Contact forces on a line: energy bounds for AABBC with masses 2 : 1 : 1

Particles on a continuous line, at zero total momentum, have H = Σpᵢ²/2mᵢ − Σgᵢⱼ δ(xᵢ − xⱼ), with ħ = 1, masses m_A = 2, m_B = 1 and m_C = 1, and couplings g_AA = 2, g_AB = 2, g_AC = 1, g_BB = 1 and g_BC = 0. Like particles are bosons. Bound the bottom E of the spectrum of AABBC, and test its stability.

Bounds given as decimals are rounded outwards (lower ones down, upper ones up), and decimal values of ε down. Percentages come from the printed numbers.

Pairs. If the kinetic energy is shared out as Σaᵢⱼpᵢⱼ², with pᵢⱼ conjugate to xᵢ − xⱼ, each attractive pair contributes at least −g²/4a. With μ the reduced mass, the naive a = 1/(8μ) drops the pairs' overall motion, and Hall and Post's a = (mᵢ + mⱼ)/(2μΣm) does not. Their optimized version also mixes spectators' momenta into each pᵢⱼ (particles are numbered alphabetically). Percentages are gaps to the best upper bound, relative to its size.
The attractive pairs AA, AB, AC and BB get a = (1/8, 3/16, 3/16, 1/4) and E ≥ −8 + 4 × (−16/3) + 2 × (−4/3) − 1 = −33 (146%), or a = (2/7, 9/28, 9/28, 2/7) and E ≥ −7/2 + 4 × (−28/9) + 2 × (−7/9) − 7/8 = −147/8 (37%). With p₁₂ = (p₁ − p₂)/2, p₁₃ = (p₁ − p₃)/2 + (15/88)p₂ + (13/66)p₄ + (5/24)p₅, p₁₅ = (p₁ − p₅)/2 + (149/385)p₂ + (2/5)(p₃ + p₄) and p₃₄ = (p₃ − p₄)/2, the shares can be a = (0.3200, 0.3943, 0.3365, 0.2337), rounded down, and E ≥ −15.83 (18%).

Orderings. Cut space into the orderings of the particles, and split each contact's g into shares y and y′ for the two orderings that meet there. In one ordering, give the particles numbers u that step up by y from left to right. Completing the squares |∂ᵢΨ + 2mᵢuᵢΨ|², with Σmu shifted to 0, absorbs those shares and leaves the energy ε = −2[Σmu² − (Σmu)²/Σm], so E ≥ min ε. One choice is y = g/2. Another is Barta's, 2mᵢuᵢ = −∂ᵢ ln ψ for ψ = exp(−Σκᵢⱼ|xᵢ − xⱼ|) with κ = μg, and then ε is ψ's local energy. Mirror images are counted together.
Here κ = 2 (AA), 4/3 (AB), 2/3 (AC), 1/2 (BB) and 0 (BC).
ordering | ε for y = g/2 | 2mu from ψ | its ε
AABBC | −97/7 | −16/3, −4/3, 13/6, 19/6, 4/3 | −569/36
AABCB | −68/7 | −16/3, −4/3, 13/6, 4/3, 19/6 | −569/36
AACBB | −7 | −16/3, −4/3, 4/3, 13/6, 19/6 | −569/36
ABABC | −136/7 | −16/3, −1/2, 4/3, 19/6, 4/3 | −163/12
ABACB | −101/7 | −16/3, −1/2, 4/3, 4/3, 19/6 | −163/12
ABBAC | −18 | −16/3, −1/2, 1/2, 4, 4/3 | −49/4
ABBCA | −61/7 | −16/3, −1/2, 1/2, 0, 16/3 | −521/36
ABCAB | −66/7 | −16/3, −1/2, 0, 8/3, 19/6 | −505/36
ABCBA | −8 | −16/3, −1/2, 0, 1/2, 16/3 | −521/36
ACABB | −11 | −16/3, 0, 0, 13/6, 19/6 | −521/36
ACBAB | −73/7 | −16/3, 0, −1/2, 8/3, 19/6 | −505/36
BAABC | −104/7 | −19/6, −8/3, 4/3, 19/6, 4/3 | −473/36
BAACB | −73/7 | −19/6, −8/3, 4/3, 4/3, 19/6 | −473/36
BABAC | −143/7 | −19/6, −8/3, 1/2, 4, 4/3 | −425/36
BACAB | −11 | −19/6, −8/3, 0, 8/3, 19/6 | −163/12
BBAAC | −103/7 | −19/6, −13/6, 0, 4, 4/3 | −49/4
Halving is limited by BABAC, where u = (0, 1, 2, 3, 7/2) and E ≥ −2[145/4 − (27/2)²/7] = −143/7 (52%). Barta's choice is limited by AABBC, and gives E ≥ −569/36 (18%).

Best shares. Maximizing min ε, with y + y′ ≥ g at each contact, is a convex problem, whose solution is rounded here. The last column compares its multipliers with the orderings' probabilities in the best one-term trial state, each rounded so that they add up to 1.
ordering | y | ε | probability
AABBC | 1, 1.204, 0.5, −0.787 | −13.44 | 0.093 / 0.084
AABCB | 1, 1.26, −0.369, 0.787 | −13.44 | 0.043 / 0.039
AACBB | 1, 0.852, 0.369, 0.5 | −13.44 | 0.036 / 0.033
ABABC | 0.94, 0.796, 1.082, −0.79 | −13.45 | 0.093 / 0.091
ABACB | 0.97, 0.74, 0.331, 0.79 | −13.43 | 0.044 / 0.043
ABBAC | 0.99, 0.5, 0.918, −0.232 | −13.44 | 0.070 / 0.075
ABBCA | 1.063, 0.5, −0.228, 1.232 | −13.44 | 0.023 / 0.022
ABCAB | 1.02, 0.24, 0.669, 0.942 | −13.44 | 0.034 / 0.033
ABCBA | 1.058, 0.228, 0.228, 1.058 | −13.44 | 0.010 / 0.010
ACABB | 1.136, 0.148, 1.03, 0.5 | −13.44 | 0.041 / 0.038
ACBAB | 1.194, −0.24, 0.97, 0.937 | −13.44 | 0.037 / 0.035
BAABC | 1.06, 1, 1.138, −0.787 | −13.44 | 0.146 / 0.148
BAACB | 1.03, 1, 0.374, 0.787 | −13.44 | 0.069 / 0.069
BABAC | 1.01, 0.863, 0.862, −0.194 | −13.45 | 0.111 / 0.121
BACAB | 0.98, 0.626, 0.626, 0.98 | −13.46 | 0.027 / 0.027
BBAAC | 0.5, 1.137, 1, −0.136 | −13.44 | 0.123 / 0.132
So E ≥ −13.46, and with six decimals in y, E ≥ −13.438 (0.21%, 0.1 s).

Upper bounds. The state exp(−Σ c × gap between neighbours) is continuous if each rate c depends only on the two groups that the gap separates, and an ordering then has weight Π1/c, as does its mirror image.
Barta's ψ has c = 16/3 (A|ABBC), 19/6 (B|AABC), 4/3 (C|AABB), 20/3 (AA|BBC), 35/6 (AB|ABC), 16/3 (AC|ABB), 16/3 (BB|AAC) and 9/2 (BC|AAB), and the weighted mean of its ε gives E ≤ −13.36. Rates (5.2, 3.2, 1.5, 6.4, 5.9, 5.5, 5.4, 4.5) give −13.398, and a sum of six such terms gives −13.410 (7.8 s).

Result. The same method bounds the fragments, whose energies are the break-up thresholds. For the whole cluster, −13.438 ≤ E ≤ −13.410. The thresholds obey E(AABB) ≥ −12.078, E(AABC) ≥ −7.491, E(AAB) + E(BC) ≥ −6.199 and E(ABBC) ≥ −4.009, and the rest are no lower than the last, so AABBC is stable by at least 1.3.